Closing an energy window from both sides: 7 electrons in 7 orbitals of the radical [CH]=[SiH2] with its C–Si bond stretched to 2.40 Å

The radical CH₃Si (SMILES [CH]=[SiH2]), with its C–Si bond stretched from 1.77 to 2.40 Å. Bond lengths in Å: Si–H4 1.48; Si–H5 1.46. We keep 7 electrons in 7 localized ROHF/cc-pVDZ orbitals of the doublet, and freeze the other 16. Filled in the mean field: 1 = σ(Si–H5), 2 = σ(Si–H4), 3 = σ(C–Si). Half filled: 4 = p(Si). Empty: 5 = σ*(C–Si), 6 = σ*(Si–H4), 7 = σ*(Si–H5).

H = Σ h_pq E_pq + ½ Σ (pq|rs)(E_pq E_rs − δ_qr E_ps), where E_pq = a_p†a_q + b_p†b_q, and a and b annihilate up and down electrons. Our bounds are for this finite model, defined by these rounded integrals, with h_pq = h_qp, (pq|rs) = (qp|rs) = (rs|pq) and all others zero. Repulsion integrals under 15 were replaced by their mean field. All energies are in millihartree.
h11 = −2477, h22 = −2460, h33 = −2192, h44 = −1993, h55 = −1821, h66 = −1843, h77 = −1853, h12 = −81, h13 = −71, h15 = 16, h16 = −78, h17 = −104, h23 = −63, h25 = 9, h26 = −110, h27 = −78, h35 = 233, h36 = −55, h37 = −82, h56 = 66, h57 = 31, h67 = −27
(11|11) = 583, (11|22) = 276, (11|33) = 245, (11|44) = 295, (11|55) = 248, (11|66) = 302, (11|77) = 491, (22|22) = 575, (22|33) = 240, (22|44) = 292, (22|55) = 244, (22|66) = 490, (22|77) = 297, (33|33) = 458, (33|44) = 304, (33|55) = 425, (33|66) = 267, (33|77) = 270, (44|44) = 323, (44|55) = 288, (44|66) = 298, (44|77) = 299, (55|55) = 438, (55|66) = 264, (55|77) = 264, (66|66) = 464, (66|77) = 312, (77|77) = 462
(14|14) = 20, (16|16) = 19, (17|17) = 112, (24|24) = 19, (25|25) = 16, (26|26) = 111, (27|27) = 18, (34|34) = 32, (35|35) = 120, (36|36) = 17, (37|37) = 18, (45|45) = 18, (46|46) = 17, (47|47) = 18, (56|56) = 16, (57|57) = 17, (67|67) = 22
(11|15) = 27, (11|17) = −79, (11|26) = 40, (11|27) = 39, (11|35) = −53, (11|37) = 41, (11|56) = 29, (11|57) = −34, (11|67) = 27, (22|16) = 39, (22|17) = 40, (22|25) = 37, (22|26) = −74, (22|35) = −59, (22|36) = 37, (22|56) = −29, (22|57) = 25, (22|67) = 27, (33|15) = −29, (33|17) = 38, (33|25) = −33, (33|26) = 37, (33|35) = 25, (33|36) = −19, (33|67) = −28, (44|17) = 36, (44|26) = 37, (44|35) = −44, (55|15) = −26, (55|17) = 31, (55|25) = −30, (55|26) = 31, (55|35) = 63, (55|67) = −20, (66|16) = 26, (66|17) = 39, (66|25) = 26, (66|26) = −64, (66|35) = −58, (66|36) = 22, (66|56) = −17, (66|67) = 18, (77|15) = 18, (77|17) = −65, (77|26) = 40, (77|27) = 26, (77|35) = −58, (77|37) = 26, (77|56) = 16, (77|57) = −22, (77|67) = 17
(13|35) = −15, (14|47) = 16, (15|17) = −19, (23|35) = −20, (24|46) = 15, (25|26) = −21, (34|45) = −18, (37|57) = −15

We want a narrow window on the energy E of the lowest doublet. Is the lower bound or the trial state more at fault? The variational 2-RDM (two-electron reduced density matrix) lower bound, or bootstrap, is a semidefinite program. Its unknowns are the one- and two-body moments (expectation values), and it minimizes ⟨H⟩ under conditions that the true state meets. The moments that it finds, the minimizer, need not be those of any state. They can be taken real, and averaged over spin rotations and the changes of orbitals' signs that leave H unchanged. For an open shell, averaging over rotations makes the program smaller but the bound weaker. We start with the sum rules ⟨N⟩ = 7, ⟨E_pq N⟩ = 7⟨E_pq⟩ and ⟨S²⟩ = ¾, and with ⟨O†O⟩ ≥ 0 for every O that removes two electrons (the P condition), adds two (Q) or moves one (G). At each step we try further conditions, going on to larger ones, up to a limit, if none gains much. We shortlist them by their results, and from that list keep the cheapest that gains at least three quarters as much as the best. We then try some larger trial states, and take the smallest that would gain more than that condition did. As if full CI were out of reach, we allow at most 666 coefficients.

For orbital 1, say, α1 = a1†a1, β1 = b1†b1, α1′ = 1 − α1, n1 = E11, m1 = 2 − n1, q1 = n1 − 1, S1 is its spin, and z1, s1 and d1 project on zero, single and double occupation. A configuration lists the number of electrons in each orbital. The upper bound comes from a cheap configuration-interaction (CI) trial state, here CI in the configurations 2221000, 2201200, 0221002, 2021020, 2211100, 1221001 and 2021110, at −9923.102. Its main configurations, with their weights rounded down, are 2221000 94.9%, 2201200 2.6%, 2211100 0.76%, 2021020 0.73%, 0221002 0.72%, 1221001 0.13%. We start from the minimizer's likeliest configuration, and add others, now and later, in order of their gains in perturbation theory. Numbers are computed in floating point unless they are called proved. Proved bounds are rounded outwards. Unproved energies and gains can be off by 1 in their last digit, as we round them so that they add up. Working uses the printed numbers, an expectation value given without working uses the unrounded moments, and a 0 may be a small number rounded.

Step 1. P, Q and G give −9936.022, which leaves a gap of 12.920. We show a few of the moments, rounded, in units of 10⁻⁴. We mostly pick ones that differ a lot from the trial state's, or that a test below depends on.
moment | meaning | trial state | minimizer
n5 | electrons in σ*(C–Si) | 608 | 899
z3 | σ(C–Si) empty | 261 | 393
m3n5 | holes in σ(C–Si) times electrons in σ*(C–Si) | 1118 | 1603
m3n7 | holes in σ(C–Si) times electrons in σ*(Si–H5) | 0 | 342
E53 | an electron from σ(C–Si) to σ*(C–Si) | 254 | 268
E53² | a pair from σ(C–Si) to σ*(C–Si) | −3145 | −3624
E43E54 | electrons from σ(C–Si) to p(Si) and from p(Si) to σ*(C–Si) | 1046 | 1720
Against the trial state, the minimizer changes the terms of H that move no electrons by +24.24. Among the others, it saves most on moving a pair from σ(C–Si) to σ*(C–Si) (−5.75), then an electron from σ(C–Si) to σ*(C–Si) (−3.51), then a pair from σ(Si–H5) to σ*(Si–H5) (−3.39).

Erdahl's T1 condition is ⟨O†O + OO†⟩ ≥ 0 for any sum O of products of three annihilators. The three-body terms cancel. T2 is like T1, but for products of a creator followed by two annihilators. The negative eigenvalues of the whole T1 matrix, over spin orbitals, add up to −2974 in those units, with most weight on products of the orbitals 345 (11%), 147 (5%), 256 (5%) and 356 (5%). Those of T2 add up to −13515, led by 3†34 (3%), 5†45 (3%), 3†35 (3%) and 5†37 (3%).

To find the numbered tests, we scan thousands of simple inequalities at the minimizer, and pick a few that it breaks, favouring short ones with a large estimated gain.

(1) This tests the amplitude for moving an electron from σ(C–Si) to σ*(C–Si) with the T2 operators u = b3†a3b4, v = b3†a4b5 and w = a5†a3a4, writing (u,v) for ⟨u†v + vu†⟩.
(u,u) = ⟨α3β3′β4 + α3′β3β4′⟩ = ⟨½ m3 − z3 − ⅔ S3·S4⟩ = ½(839) − 393 − ⅔(46) ≈ −4.2, which is already impossible
(v,v) = ⟨β3′α4β5 + β3α4′β5′⟩ = ⟨½ − ¼ m3 − ½ q4 − ¼ n5 + ¼ m3q4 + ¼ m3n5 + ¼ q4n5 + ⅓ S3·S4 − ⅓ S3·S5 − ⅓ S4·S5⟩ = 5000 − ¼(839) − ½(−29) − ¼(899) + ¼(37) + ¼(1603) + ¼(5) + ⅓(46) − ⅓(4) − ⅓(−48) ≈ 5021
(w,w) = ⟨α3α4α5′ + α3′α4′α5⟩ = ⟨½ − ¼ m3 + ½ q4 − ¼ n5 − ¼ m3q4 + ¼ m3n5 − ¼ q4n5 + ⅓ S3·S4 − ⅓ S3·S5 − ⅓ S4·S5⟩ = 5000 − ¼(839) + ½(−29) − ¼(899) − ¼(37) + ¼(1603) − ¼(5) + ⅓(46) − ⅓(4) − ⅓(−48) ≈ 4971
(u,v) = ⟨a4†b5†b4a3⟩ = ⟨⅙ E53 + ⅙ E53q4 + ⅓ E43E54⟩ = ⅙(268) + ⅙(−11) + ⅓(1720) ≈ 616
(u,w) = ⟨a5†b4†b3a4⟩ = ⟨⅙ E53 + ⅙ E53q4 + ⅓ E43E54⟩ = ⅙(268) + ⅙(−11) + ⅓(1720) ≈ 616
(v,w) = ⟨−a5†b5†b3a3⟩ = ⟨−½ E53²⟩ = −½(−3624) = 1812
For O = 12u − v − w, (O,O) = 144(−4.2) + 5021 + 4971 − 24(616) − 24(616) + 2(1812) ≈ −16557, which is impossible. The trial state gives 1681.

(2) This tests the amplitude for moving an electron from σ(C–Si) to σ*(C–Si) with the T1 operators u = a3b4a5, v = a3b3a4 and w = a4a5b5.
(u,u) = ⟨α3β4α5 + α3′β4′α5′⟩ = ⟨¼ m3 + ¼ n5 − ¼ m3q4 − ¼ m3n5 + ¼ q4n5 − ⅓ S3·S4 + ⅓ S3·S5 − ⅓ S4·S5⟩ = ¼(839) + ¼(899) − ¼(37) − ¼(1603) + ¼(5) − ⅓(46) + ⅓(4) − ⅓(−48) = 27.75
(v,v) = ⟨α3β3α4 + α3′β3′α4′⟩ = ⟨½ − ½ m3 + ½ q4 + z3 − ½ m3q4⟩ = 5000 − ½(839) + ½(−29) + 393 − ½(37) = 4940.5
(w,w) = ⟨α4α5β5 + α4′α5′β5′⟩ = ⟨½ − ½ q4 − ½ n5 + d5 + ½ q4n5⟩ = 5000 − ½(−29) − ½(899) + 393 + ½(5) = 4960.5
(u,v) = ⟨a5†b4†b3a4⟩ = ⟨⅙ E53 + ⅙ E53q4 + ⅓ E43E54⟩ = ⅙(268) + ⅙(−11) + ⅓(1720) ≈ 616
(u,w) = ⟨−a4†b5†b4a3⟩ = ⟨−⅙ E53 − ⅙ E53q4 − ⅓ E43E54⟩ = −⅙(268) − ⅙(−11) − ⅓(1720) ≈ −616
(v,w) = ⟨a5†b5†b3a3⟩ = ⟨½ E53²⟩ = ½(−3624) = −1812
For O = 11u − v + w, (O,O) = 121(27.75) + 4940.5 + 4960.5 − 22(616) + 22(−616) − 2(−1812) ≈ −10221, which is impossible. The trial state gives 1925. Mixing in 10221/12146 ≈ 84% of the trial state would repair it, so alone it can close at most that much of the gap.

T2′ extends T2 by letting each of its two squares add its own single annihilators, on any of the same orbitals, to O. Braces limit O to some orbitals. Three sets in braces give the orbitals for each of O's three factors. Doublet or quartet limits O to that spin.
A condition's cost is its number of Lagrange multipliers: one for an equation or inequality, and r(r + 1)/2 for each spin block with r rows, which makes 3724 for P, Q and G. Its least eigenvalue is that of its matrix at the current minimizer, in the moments' units, with a row for each distinct product of operators. Its gain is the rise in the bound when we add it and solve again.
To search for good orbitals for a type of condition, we estimate the gains of many choices, solve with up to three of the most promising, and list the best. Other candidates may just take the orbitals of a numbered test. In all we solve with 15 conditions, and list 8.
condition | cost | least eigenvalue | gain
(1) alone | 1 | – | 0.671
(2) alone | 1 | – | 0.551
(2) with any coefficients | 6 | −83 | 0.587
quartet T2 on {3,4,5} | 45 | −66 | 0.488
quartet T1 on {1,2,5,6,7} | 55 | −27 | 0.274
(1) for every choice of orbitals | 210 | – | 0.800
T2′ on {3,5}†{4}{1,3,5} | 231 | −218 | 1.353
T1 on {3,5}{2,3,4}{1,2,4,5} | 480 | −160 | 1.271
We keep T2′ on {3,5}†{4}{1,3,5}, and the gap falls to 11.567.

We can also lower the upper bound. The trial state has 10 coefficients, one for each spin-adapted configuration, and we try some with more.
trial state | coefficients | fall in energy
the same CI with 0221101, 2121010, 0201202 and 2001220 added | 16 | 2.380
CI with a fixed number of electrons in each group of orbitals (2 in {1,7}, 2 in {2,6}, 2 in {3,5}, 1 in {4}) | 76 | 0.611
CISD (up to two electrons moved from 2221000) | 169 | 3.869
CI with at most three singly occupied orbitals | 560 | 5.312
We move to the same CI with 0221101, 2121010, 0201202 and 2001220 added, at −9925.482, and the gap falls to 9.187.

Step 2.
moment | meaning | trial state | minimizer
m1m3 | holes in σ(Si–H5) times holes in σ(C–Si) | 9 | 301
m2n5 | holes in σ(Si–H4) times electrons in σ*(C–Si) | 30 | 226
m3n7 | holes in σ(C–Si) times electrons in σ*(Si–H5) | 9 | 305
E53² | a pair from σ(C–Si) to σ*(C–Si) | −3257 | −3524
E76² | a pair from σ*(Si–H4) to σ*(Si–H5) | 0 | 141

The negative eigenvalues of T1 add up to −2283, led by 256 (8%), 147 (6%), 157 (5%) and 246 (5%). Those of T2 add up to −10515, led by 3†15 (3%), 5†37 (3%), 6†17 (2%) and 3†26 (2%).

(3) This tests the amplitude for moving a pair from σ*(Si–H4) to σ*(Si–H5) with the T2 operators u = b6†b1a7 and v = b7†b1a6.
(u,u) = ⟨β1β6′α7 + β1′β6α7′⟩ = ⟨½ n7 + ¼ m1n6 − ¼ m1n7 − ¼ n6n7 − ⅓ S1·S6 − ⅓ S1·S7 + ⅓ S6·S7⟩ = ½(262) + ¼(136) − ¼(507) − ¼(150) − ⅓(4) − ⅓(2) + ⅓(2) ≈ −0.6, which is already impossible
(v,v) = ⟨β1α6β7′ + β1′α6′β7⟩ = ⟨½ n6 − ¼ m1n6 + ¼ m1n7 − ¼ n6n7 − ⅓ S1·S6 − ⅓ S1·S7 + ⅓ S6·S7⟩ = ½(265) − ¼(136) + ¼(507) − ¼(150) − ⅓(4) − ⅓(2) + ⅓(2) ≈ 186
(u,v) = ⟨−a7†b7†b6a6⟩ = ⟨−½ E76²⟩ = −½(141) = −70.5
For O = 3u + v, (O,O) = 9(−0.6) + 186 + 6(−70.5) ≈ −242, which is impossible. The trial state gives 195. So alone it can close at most 242/437 ≈ 55% of the gap.

(4) An odd number of electrons in σ(Si–H4), σ*(C–Si) and σ*(Si–H4) leaves a net spin. With Y = m2 − n5 − n6 + 1 and T = S2 − S5 − S6, Y + 2Tz is odd, so its square is at least 1, and averaging over rotations gives 3Y² + 4T² ≥ 3.
⟨Y²⟩ = ⟨1 + 3 m2 − n5 − n6 + 2 z2 + 2 d5 + 2 d6 − 2 m2n5 − 2 m2n6 + 2 n5n6⟩ = 10000 + 3(284) − 838 − 265 + 2(135) + 2(351) + 2(120) − 2(226) − 2(497) + 2(126) = 9767
⟨T²⟩ = ⟨¾ s2 + ¾ s5 + ¾ s6 − 2 S2·S5 − 2 S2·S6 + 2 S5·S6⟩ = ¾(15) + ¾(136) + ¾(25) − 2(−3) − 2(2) + 2(−25) = 84
⟨3Y² + 4T² − 3⟩ = 3(9767) + 4(84) − 30000 = −363, which is impossible. The trial state gives 46.

We can ask that a few orbitals have a positive reduced density matrix, with only the electron numbers and spins that the other orbitals can complete. Its higher moments are new unknowns, shared with any other condition on those orbitals. A density matrix has a row for each allowed state. Higher moments are chosen to make the least eigenvalue as large as possible, even where kept conditions share them.
We solve with 14 conditions, and list 9.
condition | cost | least eigenvalue | gain
(4) alone | 1 | – | 0.074
(3) alone | 1 | – | 0.282
(3) with any coefficients | 3 | −24 | 0.285
density matrix of {1,4,7} | 105 | −5.7 | 0.707
density matrix of {2,5,6} | 105 | −1.7 | 0.412
quartet T2 on {1,5,6,7} | 300 | −44 | 0.743
T1 on {3,5}{2,3,4}{1,2,4,5} | 480 | −20 | 0.069
quartet T1 | 630 | −39 | 0.638
T1 on {1,2,3}{1,6,7}{1,5,6,7} | 981 | −47 | 1.839
The last addition has cut the gain of T1 on {3,5}{2,3,4}{1,2,4,5} from 1.271 to 0.069. We keep T1 on {1,2,3}{1,6,7}{1,5,6,7}, and the gap falls to 7.348.

trial state | coefficients | fall in energy
the same CI with 2201110 and 1211200 added | 20 | 0.688
the same CI with 2201110, 1211200, 2021200, 2111200, 0021022, 0221020, 2021002 and 2201002 added | 27 | 1.730
CI with at most one singly occupied orbital | 140 | −5.251
CI with at most three singly occupied orbitals | 560 | 2.932
We move to CI with at most three singly occupied orbitals, at −9928.414, and the gap falls to 4.416.

Step 3.
moment | meaning | trial state | minimizer
d7 | σ*(Si–H5) doubly occupied | 88 | 115
s4 | p(Si) singly occupied | 10000 | 9873
m1m3 | holes in σ(Si–H5) times holes in σ(C–Si) | 19 | 222
m1n7 | holes in σ(Si–H5) times electrons in σ*(Si–H5) | 374 | 455
E62 | an electron from σ(Si–H4) to σ*(Si–H4) | 48 | 45
Against the trial state, the minimizer changes the terms of H that move no electrons by +8.65. Among the others, it saves most on moving an electron from σ(Si–H4) to σ*(Si–H4) (−1.23), then a pair from σ(Si–H4) to σ*(Si–H4) (−1.15), then an electron from σ(Si–H5) to σ*(Si–H5) (−1.13).

The negative eigenvalues of T1 add up to −1099, led by 147 (13%), 246 (10%), 345 (7%) and 236 (5%). Those of T2 add up to −5404, led by 5†26 (3%), 5†35 (3%), 6†26 (3%) and 2†24 (3%).

(5) This tests the amplitude for moving an electron from σ(Si–H5) to σ*(Si–H5) with the T2 operators u = b7†b4a7, v = a1†a4a7 and w = b7†b1a4.
(u,u) = ⟨β4α7β7′ + β4′α7′β7⟩ = ⟨½ n7 − d7 − ⅔ S4·S7⟩ = −5, which is already impossible
(v,v) = ⟨α1′α4α7 + α1α4′α7′⟩ = ⟨½ − ¼ m1 − ½ q4 − ¼ n7 + ¼ m1q4 + ¼ m1n7 + ¼ q4n7 − ⅓ S1·S4 − ⅓ S1·S7 + ⅓ S4·S7⟩ = 4970
(w,w) = ⟨β1α4β7′ + β1′α4′β7⟩ = ⟨½ − ¼ m1 + ½ q4 − ¼ n7 − ¼ m1q4 + ¼ m1n7 − ¼ q4n7 − ⅓ S1·S4 − ⅓ S1·S7 + ⅓ S4·S7⟩ = 5001
(u,v) = ⟨a4†b7†b4a1⟩ = ⟨⅙ E71 + ⅙ E71q4 + ⅓ E41E74⟩ = −273
(u,w) = ⟨a7†b4†b1a4⟩ = ⟨⅙ E71 + ⅙ E71q4 + ⅓ E41E74⟩ = −273
(v,w) = ⟨−a7†b7†b1a1⟩ = ⟨−½ E71²⟩ = 957
For O = 19u + v + w, (O,O) = 361(−5) + 4970 + 5001 + 38(−273) + 38(−273) + 2(957) = −10668, which is impossible. The trial state gives 4798.

(6) This tests the amplitude for moving an electron from σ(Si–H5) to σ*(Si–H5) with the T1 operators u = a1b4a7, v = a1b1a4 and w = a4a7b7.
(u,u) = ⟨α1β4α7 + α1′β4′α7′⟩ = ⟨¼ m1 + ¼ n7 − ¼ m1q4 − ¼ m1n7 + ¼ q4n7 − ⅓ S1·S4 + ⅓ S1·S7 − ⅓ S4·S7⟩ = −8, which is already impossible
(v,v) = ⟨α1β1α4 + α1′β1′α4′⟩ = ⟨½ − ½ m1 + ½ q4 + z1 − ½ m1q4⟩ = 4987
(w,w) = ⟨α4α7β7 + α4′α7′β7′⟩ = ⟨½ − ½ q4 − ½ n7 + d7 + ½ q4n7⟩ = 4970
(u,v) = ⟨a7†b4†b1a4⟩ = ⟨⅙ E71 + ⅙ E71q4 + ⅓ E41E74⟩ = −273
(u,w) = ⟨−a4†b7†b4a1⟩ = ⟨−⅙ E71 − ⅙ E71q4 − ⅓ E41E74⟩ = 273
(v,w) = ⟨a7†b7†b1a1⟩ = ⟨½ E71²⟩ = −957
For O = 20u + v − w, (O,O) = 400(−8) + 4987 + 4970 + 40(−273) − 40(273) − 2(−957) = −13169, which is impossible. The trial state gives 4320.

We solve with 19 conditions, and list 9. From a long list like this one we also drop some at random, but never the best of all.
condition | cost | least eigenvalue | gain
T1 on {1,4,7} | 37 | −56 | 0.285
T2 on {1,7}†{4}{1,7} | 46 | −60 | 0.432
quartet T1 on {1,2,3,4,5,6} | 210 | −7.2 | 0.057
quartet T2 on {1,5,6,7} | 300 | −15 | 0.169
density matrix of {1,3,4,7} | 943 | −1.4 | 0.873
quartet T2 on {2,4,5,6,7} | 1275 | −31 | 0.463
density matrices of {1,3,4,7} and {1,4,6,7} | 1886 | −1.4 | 1.162
T2 on {1,2,6,7}†{4,7}{1,2,3,4} | 2236 | −63 | 0.632
T1 on {1,2,4,5,6,7} | 2695 | −67 | 1.479
We keep the density matrices of {1,3,4,7} and {1,4,6,7}, and the gap falls to 3.254.

trial state | coefficients | fall in energy
the same CI with 2111110, 1121110 and 1211101 added | 575 | 0.112
the same CI with 2111110, 1121110, 1211101, 1211110, 1121101, 1021111, 1111201 and 1111210 added | 600 | 0.147
The condition gained more, so the trial state stays.

Step 4.
moment | meaning | trial state | minimizer
z2 | σ(Si–H4) empty | 100 | 120
m2m3 | holes in σ(Si–H4) times holes in σ(C–Si) | 16 | 157
m3n6 | holes in σ(C–Si) times electrons in σ*(Si–H4) | 26 | 160
S2·S4 | spin correlation of σ(Si–H4) and p(Si) | −8 | 24
E62 | an electron from σ(Si–H4) to σ*(Si–H4) | 48 | 52

The negative eigenvalues of T1 add up to −662, led by 246 (15%), 256 (7%), 236 (7%) and 345 (6%). Those of T2 add up to −3196, led by 2†24 (4%), 5†26 (4%), 6†26 (4%) and 5†35 (3%).

(7) The spin of p(Si) can couple to σ(Si–H4) only while that holds one electron, and S2·S4 is −¾ in a singlet and ¼ in a triplet. So S2·S4 ≤ ¼ s2.
⟨¼ s2 − S2·S4⟩ = ¼(28) − 24 = −17, which is impossible. The trial state gives 12.3.

We solve with 11 conditions, and list 7.
condition | cost | least eigenvalue | gain
density matrix of {2,4} | 15 | −8.4 | 0.035
(7) for every choice of orbitals | 42 | – | 0.035
quartet T1 | 630 | −7.6 | 0.049
density matrix of {2,4,5,6} | 943 | −1.5 | 0.950
T2 on {2,6}†{2,5,6}{3,4,5,6} | 991 | −64 | 0.416
T1 on {1,2,4,5,6,7} | 2695 | −48 | 0.796
T1 on {1,2,3,5,6}{1,2,3,5,6}{2,3,4,5,6,7} | 4560 | −50 | 1.747
We keep T1 on {1,2,3,5,6}{1,2,3,5,6}{2,3,4,5,6,7}, and the gap falls to 1.507.

trial state | coefficients | fall in energy
the same CI with 2111110, 1121110 and 1211101 added | 575 | 0.112
the same CI with 2111110, 1121110, 1211101, 1211110, 1121101, 1021111, 1111201 and 1111210 added | 600 | 0.147
The condition gained more, so the trial state stays.

We stop here, at our limit of four steps.

These four additions cost 7658. Leaving out each addition in turn would lose 0.028, 0.034, 0.716 and 1.747. For comparison, with the last trial state, P, Q and G would leave 1.270 with all of T1 at a cost of 6958, or 0.261 with all of T2′ at a cost of 74781.

For the member of the multiplet with Sz = S, which S₊ annihilates, instead of the average over rotations, P, Q and G alone would cost 10675 and leave an energy gap of 3.584.

For the conditions that we kept, the Lagrange multipliers write H as a constant plus terms with nonnegative expectation values (a sum-of-squares certificate, too long to print). Rounding them and the trial state, checking in exact arithmetic and rounding the result outwards proves −9929.922 ≤ E ≤ −9928.414.
Evaluating the certificate in the trial state shows where the remaining gap is, rounded so as to add up: 0.090 in P, 0.085 in Q, 0.428 in G, 0.042 in T2′ on {3,5}†{4}{1,3,5}, 0.027 in T1 on {1,2,3}{1,6,7}{1,5,6,7}, 0.155 in the density matrices of {1,3,4,7} and {1,4,6,7} and 0.680 in T1 on {1,2,3,5,6}{1,2,3,5,6}{2,3,4,5,6,7}. Full CI, which is affordable here, gives −9928.573, so 0.159 of the gap is the trial state's own error.